Stability against breakup of a biexciton with hole mass 1.5 and electron masses 3 and 1

Four point charges move in continuous three-dimensional space, with H = Σ pᵢ²/2mᵢ + Σᵢ<ⱼ qᵢqⱼ/rᵢⱼ and ħ = 1. Particles 1 to 4 have charges −1, +1, +1, −1 and masses 3, 1.5, 1.5, 1. E is the bottom of the spectrum, at zero total momentum, with identical particles symmetric in space. Labels such as 12 name groups of particles. Is there a bound state, and by how much?

All bounds are rounded outwards (lower ones down, upper ones up), with T and the required −V rounded up. Percentages come from the printed numbers and, except the first trial function's, are rounded down.

By the HVZ theorem the continuum starts at the lowest breakup into two fragments. A trial energy proves binding only against lower bounds on those. A fragment with no attraction counts as 0, and a pair with attraction −g/r and ν = 1/mᵢ + 1/mⱼ has −g²/(2ν). Triples are bounded below by a verified local energy (Barta) or by their pairs. Upper bounds come from Gaussians or from their own breakups. Rounded outwards:
12, 13: g = 1, ν = 1, energy −0.5
24, 34: g = 1, ν = 5/3, energy −0.3
123: [−0.52553, −0.52255], at least 4.5% below its pair 12
124, 134: [−0.50084, −0.50000], not shown to be below its pair 12
234: [−0.31745, −0.31588], at least 5.2% below its pair 24

The breakups, up to symmetry, are:
fragments | their charges | energy
12 + 34 | 0, 0 | −0.8
123 + 4 | +1, −1 | [−0.52553, −0.52255]
124 + 3 | −1, +1 | [−0.50084, −0.50000]
234 + 1 | +1, −1 | [−0.31745, −0.31588]
14 + 23 | −2, +2 | 0
The lowest is 12 + 34.

A first trial function is exp(−Σ aᵢⱼrᵢⱼ²), with a₁₂ = a₁₃ = 0.13, a₂₄ = a₃₄ = 0.041 and the rest zero. Its kinetic energy is (3/2)Σaν ≈ (3/2)(2 × 0.13 × 1 + 2 × 0.041 × 5/3) ≈ 0.595. Each ⟨1/r⟩ is √(8/(πΩ)), where Ω is the pair's resistance in a network of conductances aᵢⱼ: Ω₁₂ = Ω₁₃ = 6.770, Ω₁₄ = 16.04, Ω₂₃ = 11.70, Ω₂₄ = Ω₃₄ = 15.12. The potential energy is −2 × 0.6133 + 0.3984 + 0.4665 − 2 × 0.4104 ≈ −1.183. The total, about −0.588, is 27% short of −0.80000.

Sums of such Gaussians, symmetrized and with every aᵢⱼ locally optimized as a random search adds terms, under a growing cap on their widths, give in ball arithmetic the upper bounds U. Margins are relative, and rounded down.
Gaussians | U | margin below −0.80000 | seconds
1 | −0.680 | −15.0% | 0.02
3 | −0.779 | −2.63% | 0.08
8 | −0.811 | 1.37% | 0.3
20 | −0.82414 | 3.01% | 1
60 | −0.82681 | 3.35% | 3.0
200 | −0.82702 | 3.37% | 13

U first passes −0.80000 with eight Gaussians. The system is bound, by at least 0.0270. A separate splitting of H into triples gives E ≥ −0.9300, so the binding energy is at most 0.130.

In the last trial state (⟨1/r⟩ is rounded so as to raise the energy, and ⟨r⟩ is uncertified):
pairs | qᵢqⱼ | ⟨1/r⟩ | ⟨r⟩ | ⟨r⟩ of the pair alone
12, 13 | −1 | 0.70728 | 2.49 | 1.50
14 | +1 | 0.34346 | 3.86 | –
23 | +1 | 0.36229 | 3.70 | –
24, 34 | −1 | 0.47261 | 3.25 | 2.50
Its potential energy is thus V ≤ −1.6540, and its kinetic energy is found to be T ≤ 0.52707/m₁ + 0.34979/m₂ + 0.34979/m₃ + 0.18496/m₄. For other masses the same state, best dilated, gives E ≤ −V²/(4T). That proves binding if it's below each breakup whose fragments don't have opposite charges, since a 1/r tail binds any that do. For example:
change | T | E ≤ | those breakups ≥ | verdict
m₁ × 0.8 | 0.87096 | −0.7852 | −0.7616 (12 + 34) | bound
m₁ × 1.25 | 0.79190 | −0.8636 | −0.8358 (12 + 34) | bound
m₂ × 0.8 | 0.88534 | −0.7725 | −0.7728 (13 + 24) | undecided
m₂ × 1.25 | 0.78040 | −0.8763 | −0.8770 (12 + 34) | undecided
m₄ × 0.8 | 0.87328 | −0.7831 | −0.7609 (12 + 34) | bound
m₄ × 1.25 | 0.79005 | −0.8656 | −0.8410 (12 + 34) | bound
m₂ and m₃ × 0.8 | 0.94364 | −0.7247 | −0.7013 (12 + 34) | bound
m₂ and m₃ × 1.25 | 0.73376 | −0.9320 | −0.9031 (12 + 34) | bound
At the original masses it's enough that −V ≥ 1.6269 > √(4 × 0.82704 × 0.80000). The repulsions add up to at most 0.7058 and can only raise thresholds, so they could all be 3.8% stronger.

Suppose that only one level of the trial state's symmetry lay below ρ = −0.80000, which isn't proved. With the state's variance of 0.0134 and ρ − U ≥ 0.0270, Temple's inequality would give E ≥ −0.8270252 − 0.0134/0.0270 ≥ −1.324, no better than −0.9300. A further calculation, which weights the residual by the inverse kinetic energy (Lehmann and Goerisch), would give −0.827613. Without the hypothesis, this shows only that some level lies between that value and ρ.